Moment hierarchy for the spin-1/2 Heisenberg model on a planar tiling (3¹²; 3².4.3².4; 3².4²; 4³), J = (1, 0.5, 0.4, 0.5)

Spins 1/2 sit on an infinite planar tiling with the polygons (3¹²; 3².4.3².4; 3².4²; 4³) around its vertices. Its 2D cell has twelve sites (A, B1 to B3, C1 to C6, D1, D2), and B1(−1,1) is B1 shifted by (−1,1) cells. Each cell's 30 bonds form four symmetry classes:
class 1, J₁ = 1: A–B1, A–B1(−1,1), A–B2, A–B2(0,1), A–B3, A–B3(−1,0) (making a connected net)
class 2, J₂ = 0.5: B1–C1, B1–C2, B1–C5, B1–C6(0,−1), B2–C2, B2–C3(0,−1), B2–C4(−1,0), B2–C5(−1,0), B3–C1, B3–C3, B3–C4, B3–C6 (making a connected net)
class 3, J₃ = 0.4: C1–D1, C2–D2(0,−1), C3–D2, C4–D1, C5–D1, C6–D2 (making three-arm stars)
class 4, J₄ = 0.5: A–C1, A–C2, A–C3, A–C4(−1,0), A–C5(−1,1), A–C6(−1,0) (making six-arm stars)
H = Σ J Sᵢ·Sⱼ counts each bond once, with ħ = 1. Bound the ground-state energy per site, e.

Bounds and proved ranges are rounded outwards (lower ends down, upper ends up), and a tiny safety margin can shift even round values. Gaps and percentages come from the printed numbers.

Let c₁, c₂, c₃, c₄ be the means of ⟨S·S⟩ over each class. Then e = 0.5 c₁ + 0.5 c₂ + 0.2 c₃ + 0.25 c₄. Squares give a first bound. Their four-spin terms cancel by S×S = iS, and an unbonded pair is given its extreme S·S.
Let S be A's spin, and L₁ the sum over B1, B1(−1,1), B2, B2(0,1), B3, B3(−1,0) and L₄ the sum over C1, C2, C3, C4(−1,0), C5(−1,1), C6(−1,0). For U = −5.13 S − 0.5 L₁ − 0.36 L₄ + iS×(L₁ + 0.71 L₄) and V = 2.56 + S·(L₁ + 0.71 L₄),
  0 ≤ U†·U + V² = 26.291275 + 18.51 S·L₁ + 13.5981 S·L₄ + L₁² + 1.425 L₁·L₄ + 0.507675 L₄².
On average S·L₁ = 6c₁, S·L₄ = 6c₄, L₁² ≤ 12, L₁·L₄ ≤ 6 + 12c₂ and L₄² ≤ 12, so 111.06 c₁ + 17.1 c₂ + 81.5886 c₄ ≥ −52.933375.
Let S be B1's spin, and L₁ the sum over A, A(1,−1) and L₂ the sum over C1, C2, C5, C6(0,−1). For U = −2.91 S − 0.5 L₁ − 0.39 L₂ + iS×(L₁ + 0.78 L₂) and V = 1.45 + S·(L₁ + 0.78 L₂),
  0 ≤ U†·U + V² = 8.453575 + 9.63 S·L₁ + 7.8546 S·L₂ + L₁² + 1.56 L₁·L₂ + 0.6084 L₂².
On average S·L₁ = 2c₁, S·L₂ = 4c₂, L₁² ≤ 2, L₁·L₂ ≤ 1 + 4c₄ and L₂² ≤ 6, so 19.26 c₁ + 31.4184 c₂ + 6.24 c₄ ≥ −15.663975.
Let S be D1's spin, and L₃ the sum over C1, C4, C5. For U = −2.5 S − 0.5 L₃ + iS×L₃ and V = 1.25 + S·L₃,
  0 ≤ U†·U + V² = 6.25 + 8S·L₃ + L₃².
On average S·L₃ = 3c₃ and L₃² ≤ 3.75, so 24c₃ ≥ −10.
Multiplying by 0.001924, 0.01487 and 0.008333 and adding gives e ≥ −0.4181 + R, with the remainder R = −0.00008 c₁ − 0.0001 c₂ + 0.000008 c₃ + 0.00024 c₄ (rounded away from zero). Since c₁ ≤ 1/4, c₂ ≤ 1/4, c₃ ≥ −3/4 and c₄ ≥ −3/4, R ≥ −0.00024. So e ≥ −0.4184.

Any state bounds e from above. These repeat a unit along the given cell vectors, perhaps with commuting or disjoint gates on top, so that interval arithmetic can evaluate them on the infinite lattice.
optimized unit | repeated by | e ≤
twelve unentangled spins | (1,0) (0,1) | −0.2375 + 10⁻⁶
twelve spins with 30 commuting gates exp(−iθSᶻSᶻ), one a bond, in local axes | (1,0) (0,1) | −0.3192
one 12-site cluster | (1,0) (0,1) | −0.2963
one 12-site cluster joined by three 4-site gates | (1,0) (0,1) | −0.3249

The matrix ⟨P†Q⟩ over any list of operators is positive semidefinite in every state. A ground state averaged over symmetries keeps its energy, so entries can be equated under translations and 12 point operations, and many vanish or coincide by spin symmetries and time reversal. Optimizing over the remaining entries, or moments, is a semidefinite program, whose dual certificate is verified in interval arithmetic. Lists are centred on A, B1, C1 and D1, with 1 included, and reach is the sum of an operator's sites' distances from the centre, in bonds. For example, with A, B1, C1 as sites 0 to 2, the matrix's real part, summed over components, includes
P \ Q | S₀ | S₁ | S₂ | iS₀×S₁ | iS₀×S₂
S₀ | 3/4 | c₁ | c₄ | −c₁ | −c₄
S₁ | c₁ | 3/4 | c₂ | c₁ | 0
S₂ | c₄ | c₂ | 3/4 | 0 | c₄
iS₀×S₁ | −c₁ | c₁ | 0 | 3/8 − (1/2)c₁ | (1/2)c₂
iS₀×S₂ | −c₄ | 0 | c₄ | (1/2)c₂ | 3/8 − (1/2)c₄

rung | operators added (how many at each centre) | moments | e ≥ | relative gap to −0.3249 | uncertified c₁, c₂, c₃, c₄ | seconds
1 | Sᵢ to reach 1 (13+7+5+4) | 18 | −0.7126 | 119% | −0.750, −0.750, −0.750, 0.748 | <0.1
2 | Sᵢ to reach 3 (85+61+54+37) | 174 | −0.7126 | 119% | −0.749, −0.749, −0.750, 0.747 | 0.1
3 | Sᵢ·Sⱼ on bonds to reach 3 (48+36+25+12) | 323 | −0.4614 | 42% | −0.445, −0.264, −0.524, −0.009 | 0.2
4 | Sᵢ×Sⱼ on bonds to reach 2 (24+10+6+3) | 367 | −0.3619 | 11% | −0.296, −0.296, −0.420, 0.072 | 0.2
5 | rank-2 SᵢSⱼ on bonds to reach 2 (24+10+6+3) | 367 | −0.3619 | 11% | −0.296, −0.296, −0.420, 0.072 | 0.2
6 | products of spins two steps apart to reach 2 (234+93+57+27) | 1284 | −0.3499 | 7.7% | −0.288, −0.294, −0.410, 0.093 | 1
7 | Sᵢ to reach 5 (229+193+180+145); Sᵢ×Sⱼ on bonds to reach 5 (138+92+78+51); rank-2 SᵢSⱼ on bonds to reach 3 (48+36+25+12) | 4358 | −0.3471 | 6.8% | −0.287, −0.293, −0.410, 0.101 | 36
Rank 2 is the symmetric traceless part of the tensor product, and pairs two steps apart get all three products. Three-spin products live on connected triples, as Sᵢ(Sⱼ·Sₖ) and Sᵢ·(Sⱼ×Sₖ). The levels of a three-arm star require 3c₃ ≥ −1.25, but rungs 1, 2, 3, 4 and 5 have −2.250, −2.250, −1.572, −1.260 and −1.260. Rung 6 has −1.230.

Starting from rung 6's −0.3499, each group of operators is either dropped or extended by one shell, and the extensions' gains were used to choose rung 7:
operators | e ≥ if dropped | next reach (how many) | moments | e ≥ if extended
Sᵢ | −0.3578 | 4 (145+121+108+79) | 1422 | −0.3477
Sᵢ·Sⱼ on bonds | −0.3499 | 4 (72+52+37+18) | 1600 | −0.3499
Sᵢ×Sⱼ on bonds | −0.3550 | 3 (48+36+25+12) | 1850 | −0.3485
rank-2 SᵢSⱼ on bonds | −0.3499 | 3 (48+36+25+12) | 1850 | −0.3499
products of spins two steps apart | −0.3619 | 3 (378+201+129+45) | 3020 | −0.3497
three-spin products | absent | 2 (264+60+24+12) | 2507 | −0.3492
Dropping products of spins two steps apart costs most, 0.012 or 48% of that rung's gap. Of the extensions that were run, that of Sᵢ gains most, 0.0022 or 8.8% of that rung's gap. Adding Sᵢ·Sⱼ on bonds gained 0.2512 at first, but none of that is lost by dropping them now.

Rung 7 raises the −0.4184 worked out above to −0.3471, with a separate certificate that isn't printed. So −0.3471 ≤ e ≤ −0.3249, which is 0.0874 to 0.1096 below the unentangled state's −0.2375. Minimizing and maximizing a mean under rung 6 and e ≤ −0.3249 bounds it too.
symmetry-averaged mean | rung 7, uncertified | best trial state | proved range
c₁ | −0.287 | −0.303 | −0.328 to −0.110
c₂ | −0.293 | −0.273 | −0.346 to −0.182
c₃ | −0.410 | −0.403 | not run
c₄ | 0.101 | 0.176 | −0.151 to 0.236
S·S on A–D1 (2 steps) | −0.075 | not run | −0.278 to 0.149
S·S on A–C4 (2 steps) | 0.135 | not run | −0.088 to 0.236
S·S on A–B1(−1,0) (3 steps) | −0.122 | not run | −0.328 to 0.179
S·S on A–C1(0,1) (3 steps) | 0.096 | not run | not run
S·S on A–D1(0,1) (4 steps) | −0.071 | not run | not run

At other values of J₂, rung 6 and a state with commuting gates, its repeating unit and angles chosen afresh for each row, give these bounds, beside the rung's uncertified means:
J₂ | e ≥ | e ≤ | relative gap | c₁ | c₂ | c₃ | c₄ | S·S on A–D1
−0.1 | −0.3211 | −0.3150 | 1.9% | −0.31 | 0.23 | −0.41 | −0.24 | 0.16
0.1 | −0.2769 | −0.2712 | 2.1% | −0.31 | 0.21 | −0.41 | −0.23 | 0.14
0.3 | −0.2933 | −0.2661 | 10% | −0.29 | −0.26 | −0.41 | 0.05 | −0.05
0.7 | −0.4100 | −0.3775 | 8.6% | −0.29 | −0.31 | −0.41 | 0.12 | −0.10
0.9 | −0.4725 | −0.4390 | 7.6% | −0.29 | −0.32 | −0.40 | 0.15 | −0.13
1.3 | −0.6032 | −0.5673 | 6.3% | −0.27 | −0.34 | −0.39 | 0.19 | −0.17